Intermediate Hamiltonians for a donor with a Gaussian central cell

In the continuum in three dimensions, H = −½∇² + V(r) in atomic units, with V(r) = −1/r − 2e^(−r²). Bound the lowest level E with ℓ = 0 and with ℓ = 1, by splitting off a solvable Coulomb Hamiltonian H₀ and projecting the rest on N functions. Errors, in brackets, are relative to the binding energy.

Bounds are rounded outwards (lower ones down, upper ones up), and the Sturmians' κ and Z in the safe direction. Errors come from the printed numbers.

Write H = H₀ + W with W > 0. By Cauchy–Schwarz, W ≥ Σ|i⟩(B⁻¹)ᵢⱼ⟨j| for any N functions, where Bᵢⱼ = ⟨i|1/W|j⟩. Bazley takes H₀'s lowest eigenstates, so the levels are bounded below by those of an N×N matrix, but capped at the first level of H₀ that is left out. Ritz's upper bound uses ⟨i|W|j⟩ in place of B⁻¹. Integrals and eigenvalues are enclosed in interval arithmetic, and errors are measured from the middle of a validated node count's interval. The tables give that matrix's lowest eigenvalue, the cap, and the resulting bounds.

For ℓ = 0, −1.3138143 < E < −1.3138142, and the next level is between −0.1683 and −0.1682. The base potential −1.9/r leaves W = 0.9/r − 2e^(−r²). H₀'s levels begin −1.805, −0.45125 and −361/1800, and its first two reduced radial functions are r e^(−19r/10) and (1 − 19r/20)r e^(−19r/20). In the first, ⟨1/W⟩ ≈ 6.20789, whose inverse 0.161085 replaces ⟨W⟩ ≈ 0.572405. For N = 2, with normalized functions, B ≈ [[6.20789, 0.618414], [0.618414, 3.81695]] and B⁻¹ ≈ [[0.163728, −0.0265268], [−0.0265268, 0.266287]].
N | matrix's lowest | cap | lower | Ritz | lower, next level
1 | −1.644 | −0.45125 | −1.65 (26%) | −1.232 (6.2%) | −0.452 (169%)
2 | −1.642 | −361/1800 | −1.65 (26%) | −1.240 (5.6%) | −0.201 (19%)
3 | −1.641 | −361/3200 | −1.65 (26%) | −1.241 (5.5%) | −0.186 (11%)
4 | −1.641 | −0.0722 | −1.65 (26%) | −1.242 (5.5%) | −0.186 (11%)
6 | −1.641 | −361/9800 | −1.65 (26%) | −1.243 (5.4%) | −0.186 (11%)

The deeper base −11/r, tuned for N = 6, has the levels −60.5, −121/8 and −121/18. In its lowest state, ⟨1/W⟩ ≈ 0.01412325, whose inverse 70.8052 replaces ⟨W⟩ ≈ 108.048. For N = 2, with normalized functions, B ≈ [[0.01412325, −0.005507894], [−0.005507894, 0.05909473]] and B⁻¹ ≈ [[73.4760, 6.84829], [6.84829, 17.5603]].
N | matrix's lowest | cap | lower | Ritz | lower, next level
1 | 10.31 | −121/8 | −15.2 (1060%) | 47.6 (3720%) | −15.2 (8930%)
2 | −0.936 | −121/18 | −6.73 (412%) | −0.17 (87%) | −6.73 (3900%)
3 | −1.416 | −121/32 | −3.79 (188%) | −1.243 (5.4%) | −3.79 (2150%)
4 | −1.419 | −2.42 | −2.42 (84%) | −1.255 (4.5%) | −2.42 (1340%)
6 | −1.420 | −121/98 | −1.42 (8.1%) | −1.256 (4.4%) | −1.24 (637%)
The cap sets the lower bound on E at N = 1, 2, 3 and 4.

Bound Coulomb states are not complete, but the Sturmians Sₙ, which are r e^(−κr) times Laguerre polynomials orthonormal in the weight 1/r, are. With a base −Z/r, they make H₀ + ½κ² diagonal, with entries κ(n + 1) − Z for n = 0, 1, …. Projecting W on Sₙ/r then proves E ≥ −½κ² if that diagonal plus B⁻¹ is positive, and no omitted entry is negative. Any Z ≥ 1.9 keeps W positive, and Z is taken about as large as the omitted entries allow. The Ritz column uses its own κ, at which −½κ² is its result. For N = 1, κ = 1.638 and Z = 3.2 give the entries −1.562 and 0.076, and B⁻¹ ≈ 1.56211 lifts the first to 0.00011. For N = 2, κ = 1.6238 and Z = 4.8 give the entries −3.1762, −1.5524 and 0.0714. Then B ≈ [[0.31482950, −0.0012969648], [−0.0012969648, 0.28876655]], and the sum [[0.0001812, 0.01427], [0.01427, 1.911]] has determinant 0.00014.
N | κ | Z | lower | Sturmian Ritz | time
1 | 1.638 | 3.2 | −1.342 (2.1%) | −1.292 (1.7%) | 60 ms
2 | 1.6238 | 4.8 | −1.3184 (0.35%) | −1.292 (1.7%) | 0.2 s
3 | 1.62138 | 6.4 | −1.31444 (0.048%) | −1.3066 (0.55%) | 0.3 s
4 | 1.621079 | 8.1 | −1.31395 (0.010%) | −1.3127 (0.085%) | 0.5 s
6 | 1.621015 | 11.3 | −1.313845 (0.0023%) | −1.31362 (0.015%) | 0.9 s
From below, one Sturmian beats the best result with six bound states.

For ℓ = 1, −0.157373 < E < −0.157372, and the next level is between −0.065007 and −0.065006. With the base −1.9/r, H₀'s levels begin −0.45125, −361/1800 and −361/3200, and its first two reduced radial functions are r²e^(−19r/20) and (1 − 19r/60)r²e^(−19r/30). In the first, ⟨1/W⟩ ≈ 3.67303, whose inverse 0.272255 replaces ⟨W⟩ ≈ 0.312263. For N = 2, with normalized functions, B ≈ [[3.67303, −0.628405], [−0.628405, 7.53210]] and B⁻¹ ≈ [[0.276197, 0.0230432], [0.0230432, 0.134688]].
N | matrix's lowest | cap | lower | Ritz | lower, next level
1 | −0.1790 | −361/1800 | −0.201 (28%) | −0.138 (12%) | −0.201 (209%)
2 | −0.1797 | −361/3200 | −0.180 (14%) | −0.1558 (1.0%) | −0.1129 (74%)
3 | −0.1797 | −0.0722 | −0.180 (14%) | −0.1560 (0.87%) | −0.0722 (11%)
4 | −0.1797 | −361/7200 | −0.180 (14%) | −0.1561 (0.81%) | −0.0697 (7.2%)
6 | −0.1796 | −361/12800 | −0.180 (14%) | −0.1561 (0.81%) | −0.0697 (7.2%)
The cap sets the lower bound on E at N = 1.

The deeper base −2.4/r, tuned for N = 6, has the levels −0.72, −0.32 and −0.18. In its lowest state, ⟨1/W⟩ ≈ 1.713366, whose inverse 0.583646 replaces ⟨W⟩ ≈ 0.624585. For N = 2, with normalized functions, B ≈ [[1.713366, −0.4191442], [−0.4191442, 3.773513]] and B⁻¹ ≈ [[0.599949, 0.0666395], [0.0666395, 0.272407]].
N | matrix's lowest | cap | lower | Ritz | lower, next level
1 | −0.1364 | −0.32 | −0.320 (103%) | −0.095 (40%) | −0.320 (392%)
2 | −0.15967 | −0.18 | −0.180 (14%) | −0.15687 (0.32%) | −0.180 (177%)
3 | −0.15968 | −0.1152 | −0.1597 (1.5%) | −0.15689 (0.31%) | −0.1152 (77%)
4 | −0.15968 | −0.08 | −0.1597 (1.5%) | −0.15691 (0.29%) | −0.0800 (23%)
6 | −0.15967 | −0.045 | −0.1597 (1.5%) | −0.15693 (0.28%) | −0.06562 (0.94%)
The cap sets the lower bound on E at N = 1 and 2.

With Sturmians, the entries are κ(n + 2) − Z. For N = 1, κ = 0.654 and Z = 1.93 give the entries −0.622 and 0.032, and B⁻¹ ≈ 0.622729 lifts the first to 0.00073. For N = 2, κ = 0.578 and Z = 2.31 give the entries −1.154, −0.576 and 0.002. Then B ≈ [[0.8495726, 0.1162723], [0.1162723, 0.9248840]], and the sum [[0.0436688, −0.150566], [−0.150566, 0.524145]] has determinant 0.00022.
N | κ | Z | lower | Sturmian Ritz | time
1 | 0.654 | 1.93 | −0.214 (36%) | −0.141 (10%) | 0.1 s
2 | 0.578 | 2.31 | −0.1671 (6.2%) | −0.146 (7.2%) | 0.3 s
3 | 0.5661 | 2.82 | −0.1603 (1.9%) | −0.1507 (4.2%) | 0.5 s
4 | 0.5633 | 3.3 | −0.1587 (0.84%) | −0.1542 (2.0%) | 0.7 s
6 | 0.5617 | 4.4 | −0.15776 (0.25%) | −0.15674 (0.40%) | 1.2 s
From below, four Sturmians beat the best result with six bound states.